A few dressed operators in place of all of T1 and T2: 10 electrons in 8 orbitals of diazomethane with its C–H4 and C–H5 bonds stretched to 2.40 Å

Diazomethane (CH₂N₂, SMILES C=[N+]=[N-], with its heavy atoms numbered from the left), with its C–H4 and C–H5 bonds stretched from 1.07 to 2.40 Å. It lies in the yz plane. Bond lengths in Å: C–N2 1.25; N2–N3 1.13. We keep 10 electrons in 8 localized RHF/cc-pVDZ orbitals, and freeze the other 12. Filled in the mean field: 1 = sp(N3), 2 = sp(C), 3 = σ(H4–C–H5), 4 = πx(N2–N3), 5 = πx(C–N2). Empty: 6 = πx*(C–N2–N3), 7 = σ*(H4–C–H5), 8 = py(C).

H = Σ h_pq E_pq + ½ Σ (pq|rs)(E_pq E_rs − δ_qr E_ps), where E_pq = a_p†a_q + b_p†b_q, and a and b annihilate up and down electrons. Our bounds are for this finite model, defined by these rounded integrals, with h_pq = h_qp, (pq|rs) = (qp|rs) = (rs|pq) and all others zero. Repulsion integrals under 4 were replaced by their mean field. All energies are in millihartree.
h11 = −3682, h22 = −3102, h33 = −2248, h44 = −3541, h55 = −3371, h66 = −3133, h77 = −2145, h88 = −2889, h12 = −9, h17 = −24, h27 = 408, h38 = 444, h45 = −177, h46 = −72, h56 = 92
(11|11) = 770, (11|22) = 162, (11|33) = 145, (11|44) = 568, (11|55) = 248, (11|66) = 370, (11|77) = 128, (11|88) = 187, (22|22) = 524, (22|33) = 290, (22|44) = 213, (22|55) = 390, (22|66) = 354, (22|77) = 306, (22|88) = 464, (33|33) = 308, (33|44) = 167, (33|55) = 232, (33|66) = 216, (33|77) = 332, (33|88) = 293, (44|44) = 584, (44|55) = 331, (44|66) = 429, (44|77) = 153, (44|88) = 244, (55|55) = 517, (55|66) = 477, (55|77) = 229, (55|88) = 421, (66|66) = 502, (66|77) = 212, (66|88) = 381, (77|77) = 375, (77|88) = 302, (88|88) = 501
(14|14) = 75, (16|16) = 32, (23|23) = 52, (24|24) = 7, (25|25) = 37, (26|26) = 37, (27|27) = 70, (28|28) = 67, (37|37) = 157, (38|38) = 67, (45|45) = 31, (46|46) = 107, (56|56) = 130, (57|57) = 6, (58|58) = 14, (67|67) = 7, (68|68) = 12, (78|78) = 66
(11|17) = 11, (11|27) = −17, (11|38) = −27, (11|45) = 22, (11|46) = 163, (11|56) = −68, (22|27) = −116, (22|38) = −89, (22|45) = −43, (22|46) = −78, (22|56) = 100, (33|27) = 15, (33|38) = 19, (33|45) = −12, (33|46) = −28, (33|56) = 29, (44|17) = 7, (44|27) = −31, (44|38) = −42, (44|45) = 42, (44|46) = 108, (44|56) = −82, (55|27) = −86, (55|38) = −91, (55|45) = 12, (55|46) = −90, (55|56) = −18, (66|27) = −77, (66|38) = −79, (66|45) = 29, (66|46) = −36, (66|56) = −55, (77|17) = −4, (77|27) = 20, (77|38) = 37, (77|45) = −16, (77|46) = −34, (77|56) = 36, (88|27) = −90, (88|38) = −95, (88|45) = −27, (88|46) = −77, (88|56) = 66
(14|15) = −6, (14|16) = 47, (15|16) = −5, (23|28) = −28, (23|37) = 68, (23|78) = 53, (24|25) = −15, (24|26) = −16, (24|57) = 6, (24|67) = 7, (25|26) = 36, (25|47) = 6, (25|57) = −14, (25|67) = −15, (26|47) = 7, (26|57) = −14, (26|67) = −16, (27|38) = 59, (27|45) = 14, (27|46) = 24, (27|56) = −34, (28|37) = 18, (28|78) = −19, (35|58) = −6, (35|68) = −5, (36|58) = −5, (36|68) = −4, (37|78) = 89, (38|45) = 9, (38|46) = 20, (38|56) = −22, (45|56) = −61, (46|56) = −7, (48|58) = −4, (48|68) = −5, (57|67) = 6, (58|68) = 10

Can we bound the energy E of the lowest singlet to within 1.5 with a few well-chosen sums of cubic operators? The variational 2-RDM (two-electron reduced density matrix) lower bound, or bootstrap, is a semidefinite program. Its unknowns are the one- and two-body moments (expectation values), and it minimizes ⟨H⟩ under conditions that the true state meets. The moments that it finds, the minimizer, need not be those of any state. They can be taken real, and averaged over spin rotations and the changes of orbitals' signs that leave H unchanged. We start with the sum rules ⟨N⟩ = 10, ⟨E_pq N⟩ = 10⟨E_pq⟩ and ⟨S²⟩ = 0, and with ⟨O†O⟩ ≥ 0 for every O that removes two electrons (the P condition), adds two (Q) or moves one (G). The three-index conditions T1 and T2 are large, so we impose them only on a few chosen operators, such as eigenvectors of their matrices at the current minimizer. Each can give a separate inequality, or a row of a small matrix, which covers their combinations too. At each step we try further conditions, shortlist them by their results, and from that list keep the cheapest that meets the target, or else the cheapest that gains at least nine tenths as much as the best.

For orbital 1, say, α1 = a1†a1, β1 = b1†b1, α1′ = 1 − α1, n1 = E11, m1 = 2 − n1, S1 is its spin, and z1 and d1 project on zero and double occupation. A configuration lists the number of electrons in each orbital. The upper bound comes from a trial state, here the lowest singlet eigenvector, at −18787.18. Its main configurations, with their weights rounded down, are 22222000 60.7%, 22022020 28.4%, 21122011 4.2%, 22220200 1.2%, 22122001 0.94%, 20222002 0.79%. Numbers are computed in floating point unless they are called proved. Proved bounds are rounded outwards. Unproved energies and gains can be off by 1 in their last digit, as we round them so that they add up. Working uses the printed numbers, an expectation value given without working uses the unrounded moments, and a 0 may be a small number rounded.

Step 1. P, Q and G give −18805.60, which leaves a gap of 18.42. We show a few of the moments, rounded, in units of 10⁻³. We mostly pick ones that differ a lot from the trial state's, or that a test below depends on.
moment | meaning | trial state | minimizer
m5 | holes in πx(C–N2) | 49 | 123
m3n7 | holes in σ(H4–C–H5) times electrons in σ*(H4–C–H5) | 1245 | 1031
m4n6 | holes in πx(N2–N3) times electrons in πx*(C–N2–N3) | 49 | 97
m5n6 | holes in πx(C–N2) times electrons in πx*(C–N2–N3) | 93 | 133
S5·S7 | spin correlation of πx(C–N2) and σ*(H4–C–H5) | 0 | −50
E54 | an electron from πx(N2–N3) to πx(C–N2) | 24 | 81
E83 | an electron from σ(H4–C–H5) to py(C) | 126 | 33
Against the trial state, the minimizer changes the terms of H that move no electrons by +32.0. Among the others, it saves most on moving an electron from πx(N2–N3) to πx(C–N2) (−18.2), then an electron from σ(H4–C–H5) to py(C) (−17.1), then an electron from sp(C) to σ*(H4–C–H5) (−9.0).
With K = n6 + n7 + n8 electrons excited, ⟨K(K − 1)⟩/⟨K⟩ would be 1 for double excitations alone. It is 1.16 in the trial state and 1.45 in the minimizer, whose excitations come in larger bunches.

Erdahl's T1 condition is ⟨O†O + OO†⟩ ≥ 0 for any sum O of products of three annihilators. The three-body terms cancel. T2 is like T1, but for products of a creator followed by two annihilators.
We count one eigenvector for each spin multiplet, and mark the quartets with a star. T1's lowest eigenvalues are −30, −28, −23, −21, −20, −18, −17, −17, −15, −14*. T2's lowest eigenvalues are −35, −33, −32*, −31, −30, −29, −29*, −29, −28, −27. The lowest eigenvector of T2 begins 0.30 a7†a7b3 − 0.26 a6†a8b5 + 0.24 b7†b7b3 + 0.24 a6†b8a5 + 0.23 a3†b7a7. These terms carry 33% of its weight, and on their own give ⟨O†O + OO†⟩ = 35, so the small terms are what makes it negative.

To find the numbered tests, we scan thousands of simple three-index inequalities at the minimizer, and pick a few that it breaks, favouring short ones with a large estimated gain.

(1) This tests the amplitude for moving an electron from πx(N2–N3) to πx(C–N2) with the T1 operators u = a4b5a6 and v = a5b5a6, writing (u,v) for ⟨u†v + vu†⟩.
(u,u) = ⟨α4β5α6 + α4′β5′α6′⟩ = ⟨½ n6 + ¼ m4m5 − ¼ m4n6 − ¼ m5n6 − ⅓ S4·S5 + ⅓ S4·S6 − ⅓ S5·S6⟩ = ½(94) + ¼(11) − ¼(97) − ¼(133) − ⅓(−2) + ⅓(−2) − ⅓(−2) ≈ −7.1, which is already impossible
(v,v) = ⟨α5β5α6 + α5′β5′α6′⟩ = ⟨½ n6 + z5 − ½ m5n6⟩ = ½(94) + 24 − ½(133) = 4.5
(u,v) = ⟨−a5†a4β5′ + a5†a4α6⟩ = ⟨−½ m5E54 + ⅙ E54n6 − ⅙ E64E56⟩ = −½(11) + ⅙(66) − ⅙(−35) ≈ 11.3
For O = 2u − v, (O,O) = 4(−7.1) + 4.5 − 4(11.3) ≈ −69, which is impossible. The trial state gives 9.8.

T2′ extends T2 by letting each of its two squares add its own single annihilators, on any of the same orbitals, to O. Three sets in braces give the orbitals for each of O's three factors. Eigenvectors halfway to the trial state are taken at the mean of its moments and the minimizer's. Hastings's perturbative operators are [T, a_p] for empty p and [T†, a_p] for filled p, where T = ½ Σ (pi|qj) E_pi E_qj/(ε_i + ε_j − ε_p − ε_q), over filled i, j and empty p, q, has the double excitations of first-order perturbation theory, and ε is the diagonal of the Fock matrix.
A condition's cost is its number of Lagrange multipliers: one for an equation or inequality, and r(r + 1)/2 for each spin block with r rows, which makes 6304 for P, Q and G. Its gain is the rise in the bound when we add it and solve again.
To search for good orbitals for a type of condition, we estimate the gains of many choices, solve with up to three of the most promising, and list the best. Other candidates may just take the orbitals of a numbered test. In all we solve with 13 conditions, and list 12.
condition | cost | gain
lowest T2 eigenvector | 1 | 2.46
T1 on {5}{6}{4,5} | 7 | 2.16
8 lowest T1 eigenvectors as separate inequalities | 8 | 3.78
8 lowest T2 eigenvectors as separate inequalities | 8 | 3.52
16 lowest T1 eigenvectors as separate inequalities | 16 | 4.61
8 lowest T2 eigenvectors halfway to the trial state as one matrix | 21 | 5.49
8 lowest T2 eigenvectors as one matrix | 24 | 3.72
8 lowest T1 eigenvectors halfway to the trial state as one matrix | 29 | 4.06
8 lowest T1 eigenvectors as one matrix | 36 | 3.85
T1 on {2,7}{7,8}{2,3,7} | 101 | 3.61
T2′ on the commutators [H, a_p] | 300 | 0.04
T2′ on the perturbative operators | 300 | 0.36
We keep the 8 lowest T2 eigenvectors halfway to the trial state as one matrix, and the gap falls to 12.93.

Step 2.
moment | meaning | trial state | minimizer
m5 | holes in πx(C–N2) | 49 | 131
m3n7 | holes in σ(H4–C–H5) times electrons in σ*(H4–C–H5) | 1245 | 1033
m4n6 | holes in πx(N2–N3) times electrons in πx*(C–N2–N3) | 49 | 90
m5n6 | holes in πx(C–N2) times electrons in πx*(C–N2–N3) | 93 | 122
E54 | an electron from πx(N2–N3) to πx(C–N2) | 24 | 90

T1's lowest eigenvalues are −21, −19, −17, −16, −15*, −14, −13, −10, −10*, −10. T2's lowest eigenvalues are −25, −23, −21, −21, −20, −20, −20*, −19, −18, −18. The lowest eigenvector of T2 begins 0.36 a2†a7b3 + 0.30 a7†b8a2 − 0.25 b8†b8b3 + 0.24 a6†b8a6 − 0.22 a6†a8b6. These terms carry 39% of its weight, and on their own give ⟨O†O + OO†⟩ = 9.

(2) This tests the amplitude for moving an electron from πx(N2–N3) to πx(C–N2) with the T1 operators u = a4b5a6, v = a4a5b6 and w = a5b5a6.
(u,u) = ⟨α4β5α6 + α4′β5′α6′⟩ = ⟨½ n6 + ¼ m4m5 − ¼ m4n6 − ¼ m5n6 − ⅓ S4·S5 + ⅓ S4·S6 − ⅓ S5·S6⟩ = ½(87) + ¼(9) − ¼(90) − ¼(122) − ⅓(−1) + ⅓(−1) − ⅓(−3) = −6.25, which is already impossible
(v,v) = ⟨α4α5β6 + α4′α5′β6′⟩ = ⟨½ n6 + ¼ m4m5 − ¼ m4n6 − ¼ m5n6 + ⅓ S4·S5 − ⅓ S4·S6 − ⅓ S5·S6⟩ = ½(87) + ¼(9) − ¼(90) − ¼(122) + ⅓(−1) − ⅓(−1) − ⅓(−3) = −6.25, which is already impossible
(w,w) = ⟨α5β5α6 + α5′β5′α6′⟩ = ⟨½ n6 + z5 − ½ m5n6⟩ = ½(87) + 21 − ½(122) = 3.5
(u,v) = ⟨−a5†b6†b5a6⟩ = ⟨⅔ S5·S6⟩ = ⅔(−3) = −2
(u,w) = ⟨−a5†a4β5′ + a5†a4α6⟩ = ⟨−½ m5E54 + ⅙ E54n6 − ⅙ E64E56⟩ = −½(10) + ⅙(59) − ⅙(−32) ≈ 10.2
(v,w) = ⟨a6†b5†b6a4⟩ = ⟨⅙ E54n6 + ⅓ E64E56⟩ = ⅙(59) + ⅓(−32) ≈ −0.8
For O = 2u + v − w, (O,O) = 4(−6.25) + (−6.25) + 3.5 + 4(−2) − 4(10.2) − 2(−0.8) ≈ −75, which is impossible. The trial state gives 10.4.

We solve with 11 conditions, and list 10.
condition | cost | gain
T1 on {5}{6}{4,5} | 7 | 1.44
8 lowest T1 eigenvectors as separate inequalities | 8 | 1.86
8 lowest T2 eigenvectors as separate inequalities | 8 | 1.35
8 lowest T2 eigenvectors halfway to the trial state as one matrix | 24 | 2.13
8 lowest T1 eigenvectors as one matrix | 29 | 1.89
8 lowest T1 eigenvectors halfway to the trial state as one matrix | 29 | 2.38
8 lowest T2 eigenvectors as one matrix | 29 | 1.47
8 lowest T2 eigenvectors in one matrix with those kept | 88 | 1.88
16 lowest T1 eigenvectors as one matrix | 97 | 3.07
T2 on {4,6}†{2,7}{5,6} | 172 | 0.70
We keep the 16 lowest T1 eigenvectors as one matrix, and the gap falls to 9.86.

Step 3. The unit is now 10⁻⁴.
moment | meaning | trial state | minimizer
m5n8 | holes in πx(C–N2) times electrons in py(C) | 57 | 512
S2·S6 | spin correlation of sp(C) and πx*(C–N2–N3) | 4 | 57
S3·S5 | spin correlation of σ(H4–C–H5) and πx(C–N2) | −5 | −104
S6·S7 | spin correlation of πx*(C–N2–N3) and σ*(H4–C–H5) | −27 | −129
E83 | an electron from σ(H4–C–H5) to py(C) | 1255 | 1013

T1's lowest eigenvalues are −99, −91, −79, −77, −75, −73, −62, −57, −45, −44. T2's lowest eigenvalues are −141, −137, −120, −120, −118, −113*, −113, −110, −107, −107. The lowest eigenvector of T2 begins 0.48 a3†b7a7 + 0.44 a7†a7b3 + 0.38 b7†b7b3 − 0.25 b8†b8b3 − 0.24 a8†a8b3. These terms carry 69% of its weight, and on their own give ⟨O†O + OO†⟩ = 661.

(3) This tests the spins and occupations of sp(C), σ(H4–C–H5) and σ*(H4–C–H5) with the T2 operators u = b6†a6a7, v = b2†a2a7 and w = b3†a3a7.
(u,u) = ⟨α6β6′α7 + α6′β6α7′⟩ = ⟨½ n6 − d6 + ⅔ S6·S7⟩ = ½(870) − 385 + ⅔(−129) = −36, which is already impossible
(v,v) = ⟨α2β2′α7 + α2′β2α7′⟩ = ⟨½ m2 − z2 + ⅔ S2·S7⟩ = ½(838) − 199 + ⅔(−260) ≈ 47
(w,w) = ⟨α3β3′α7 + α3′β3α7′⟩ = ⟨½ m3 − z3 + ⅔ S3·S7⟩ = ½(6254) − 2795 + ⅔(151) ≈ 433
(u,v) = ⟨−a2†b6†b2a6⟩ = ⟨⅔ S2·S6⟩ = ⅔(57) = 38
(u,w) = ⟨−a3†b6†b3a6⟩ = ⟨⅔ S3·S6⟩ = ⅔(46) ≈ 31
(v,w) = ⟨−a2†b3†b2a3⟩ = ⟨⅔ S2·S3⟩ = ⅔(−233) ≈ −155
For O = 4u − 3v − w, (O,O) = 16(−36) + 9(47) + 433 − 24(38) − 8(31) + 6(−155) = −1810, which is impossible. The trial state gives 412.

We solve with 12 conditions, and list 11.
condition | cost | gain
lowest T2 eigenvector | 1 | 0.32
(3) with any coefficients | 6 | 0.18
8 lowest T1 eigenvectors as separate inequalities | 8 | 0.60
8 lowest T2 eigenvectors as separate inequalities | 8 | 0.83
16 lowest T1 eigenvectors as separate inequalities | 16 | 0.81
8 lowest T2 eigenvectors as one matrix | 29 | 0.97
8 lowest T1 eigenvectors as one matrix | 36 | 0.92
8 lowest T2 eigenvectors in one matrix with those kept | 88 | 1.54
T2 on {4,6}†{2,7}{5,6} | 172 | 0.22
8 lowest T1 eigenvectors in one matrix with those kept | 237 | 1.18
T2′ on the perturbative operators | 300 | 0.00
We keep the 8 lowest T2 eigenvectors in one matrix with those kept, and the gap falls to 8.32.

Step 4.
moment | meaning | trial state | minimizer
m4 | holes in πx(N2–N3) | 258 | 534
m4n6 | holes in πx(N2–N3) times electrons in πx*(C–N2–N3) | 494 | 674
m5n6 | holes in πx(C–N2) times electrons in πx*(C–N2–N3) | 927 | 1030
S4·S7 | spin correlation of πx(N2–N3) and σ*(H4–C–H5) | 2 | −129
E54 | an electron from πx(N2–N3) to πx(C–N2) | 241 | 440
Against the trial state, the minimizer changes the terms of H that move no electrons by +14.9. Among the others, it saves most on moving an electron from πx(N2–N3) to πx(C–N2) (−7.1), then an electron from σ(H4–C–H5) to py(C) (−6.8), then an electron from πx(C–N2) to πx*(C–N2–N3) (−3.3).

T1's lowest eigenvalues are −78, −69, −59, −56, −54, −48, −36, −33, −32, −31. T2's lowest eigenvalues are −109, −91, −88, −87*, −84, −84, −83, −83*, −80*, −79. The lowest eigenvector of T2 begins 0.45 a6†a8b6 − 0.32 a7†b8a2 + 0.31 a6†b6a3 + 0.27 b6†b8b6 + 0.20 a8†b8a8. These terms carry 51% of its weight, and on their own give ⟨O†O + OO†⟩ = 63.

(4) This tests the spins and occupations of πx(N2–N3), πx(C–N2) and πx*(C–N2–N3) with the T1 operators u = a4a5b6, v = a4b5a6 and w = b4a5a6.
(u,u) = ⟨α4α5β6 + α4′α5′β6′⟩ = ⟨½ n6 + ¼ m4m5 − ¼ m4n6 − ¼ m5n6 + ⅓ S4·S5 − ⅓ S4·S6 − ⅓ S5·S6⟩ = 22
(v,v) = ⟨α4β5α6 + α4′β5′α6′⟩ = ⟨½ n6 + ¼ m4m5 − ¼ m4n6 − ¼ m5n6 − ⅓ S4·S5 + ⅓ S4·S6 − ⅓ S5·S6⟩ = 27
(w,w) = ⟨β4α5α6 + β4′α5′α6′⟩ = ⟨½ n6 + ¼ m4m5 − ¼ m4n6 − ¼ m5n6 − ⅓ S4·S5 − ⅓ S4·S6 + ⅓ S5·S6⟩ = 17
(u,v) = ⟨−a5†b6†b5a6⟩ = ⟨⅔ S5·S6⟩ = −23
(u,w) = ⟨−a4†b6†b4a6⟩ = ⟨⅔ S4·S6⟩ = −13
(v,w) = ⟨−a4†b5†b4a5⟩ = ⟨⅔ S4·S5⟩ = −18
For O = u + v + w, (O,O) = 22 + 27 + 17 + 2(−23) + 2(−13) + 2(−18) = −42, which is impossible. The trial state gives 54.

We solve with 11 conditions, and list 10.
condition | cost | gain
(4) with any coefficients | 6 | 0.09
8 lowest T1 eigenvectors as separate inequalities | 8 | 0.47
8 lowest T2 eigenvectors as separate inequalities | 8 | 0.72
8 lowest T2 eigenvectors halfway to the trial state as one matrix | 20 | 1.05
8 lowest T2 eigenvectors as one matrix | 24 | 0.82
8 lowest T1 eigenvectors as one matrix | 36 | 0.54
T2 on {4,6}†{8}{2,7} | 46 | 0.07
16 lowest T1 eigenvectors as one matrix | 97 | 0.85
8 lowest T2 eigenvectors in one matrix with those kept | 192 | 0.97
8 lowest T1 eigenvectors in one matrix with those kept | 237 | 0.79
We keep the 8 lowest T2 eigenvectors halfway to the trial state as one matrix, and the gap falls to 7.27.

Step 5.
moment | meaning | trial state | minimizer
m4 | holes in πx(N2–N3) | 258 | 450
m2m5 | holes in sp(C) times holes in πx(C–N2) | 69 | 347
S3·S5 | spin correlation of σ(H4–C–H5) and πx(C–N2) | −5 | −86
E54 | an electron from πx(N2–N3) to πx(C–N2) | 241 | 382
E83 | an electron from σ(H4–C–H5) to py(C) | 1255 | 1042

T1's lowest eigenvalues are −65, −46, −43, −41, −40, −30, −27, −23, −23, −23*. T2's lowest eigenvalues are −101, −92, −79, −75, −74, −74, −69, −67, −65, −61*. The lowest eigenvector of T2 begins 0.48 a6†b6a3 − 0.37 a6†a8b6 + 0.25 b6†b6b3 − 0.24 a3†b3a3 − 0.23 a6†a6b3. These terms carry 54% of its weight, and on their own give ⟨O†O + OO†⟩ = 385.

We solve with 10 conditions, and list 9.
condition | cost | gain
8 lowest T1 eigenvectors as separate inequalities | 8 | 0.38
8 lowest T2 eigenvectors as separate inequalities | 8 | 0.31
16 lowest T1 eigenvectors as separate inequalities | 16 | 0.39
16 lowest T2 eigenvectors as separate inequalities | 16 | 0.33
8 lowest T1 eigenvectors as one matrix | 36 | 0.57
8 lowest T2 eigenvectors as one matrix | 36 | 0.40
T2 on {4,5}†{4}{5,6} | 46 | 0.01
8 lowest T1 eigenvectors in one matrix with those kept | 237 | 0.82
8 lowest T2 eigenvectors in one matrix with those kept | 336 | 0.73
We keep the 8 lowest T1 eigenvectors in one matrix with those kept, and the gap falls to 6.45.

Step 6.
moment | meaning | trial state | minimizer
m4 | holes in πx(N2–N3) | 258 | 423
m5 | holes in πx(C–N2) | 490 | 655
m5n8 | holes in πx(C–N2) times electrons in py(C) | 57 | 344
E54 | an electron from πx(N2–N3) to πx(C–N2) | 241 | 367
E83 | an electron from σ(H4–C–H5) to py(C) | 1255 | 1043

T1's lowest eigenvalues are −34, −29, −23, −22, −22, −17, −17*, −16, −15, −12. T2's lowest eigenvalues are −60, −59, −56, −54, −51, −49, −47, −45, −44*, −42. The lowest eigenvector of T2 begins 0.36 a8†b8a6 + 0.33 b8†b8b6 − 0.26 a3†b8a5 − 0.22 b3†b8b5 − 0.20 a5†b6a5. These terms carry 39% of its weight, and on their own give ⟨O†O + OO†⟩ = 504.

We solve with 10 conditions, and list 9.
condition | cost | gain
lowest T1 eigenvector | 1 | 0.04
lowest T2 eigenvector | 1 | 0.08
8 lowest T1 eigenvectors as separate inequalities | 8 | 0.21
8 lowest T2 eigenvectors as separate inequalities | 8 | 0.32
8 lowest T1 eigenvectors as one matrix | 29 | 0.24
8 lowest T2 eigenvectors as one matrix | 36 | 0.35
T2 on {4,5}†{7}{4,5,6} | 99 | 0.01
8 lowest T2 eigenvectors in one matrix with those kept | 336 | 0.69
8 lowest T1 eigenvectors in one matrix with those kept | 416 | 0.41
We keep the 8 lowest T2 eigenvectors in one matrix with those kept, and the gap falls to 5.76.

We stop here, at our limit of six steps.

These six additions cost 799, and fall short of the target. Leaving out each addition in turn would lose 0.00, 0.00, 0.00, 0.00, 0.81 and 0.69. For comparison, P, Q and G would leave 6.47 with all of T1 at a cost of 15792, or 0.64 with all of T2′ at a cost of 164856.

For the conditions that we kept, the Lagrange multipliers write H as a constant plus terms with nonnegative expectation values (a sum-of-squares certificate, too long to print). Rounding them and the trial state, checking in exact arithmetic and rounding the result outwards proves −18792.94 ≤ E ≤ −18787.17.
Evaluating the certificate in the trial state shows where the remaining gap is, rounded so as to add up: 0.13 in P, 0.96 in Q, 1.68 in G, 0.07 in step 2's addition, 0.02 in step 4's addition, 1.04 in step 5's addition and 1.86 in step 6's addition. The other conditions have under 0.01 each.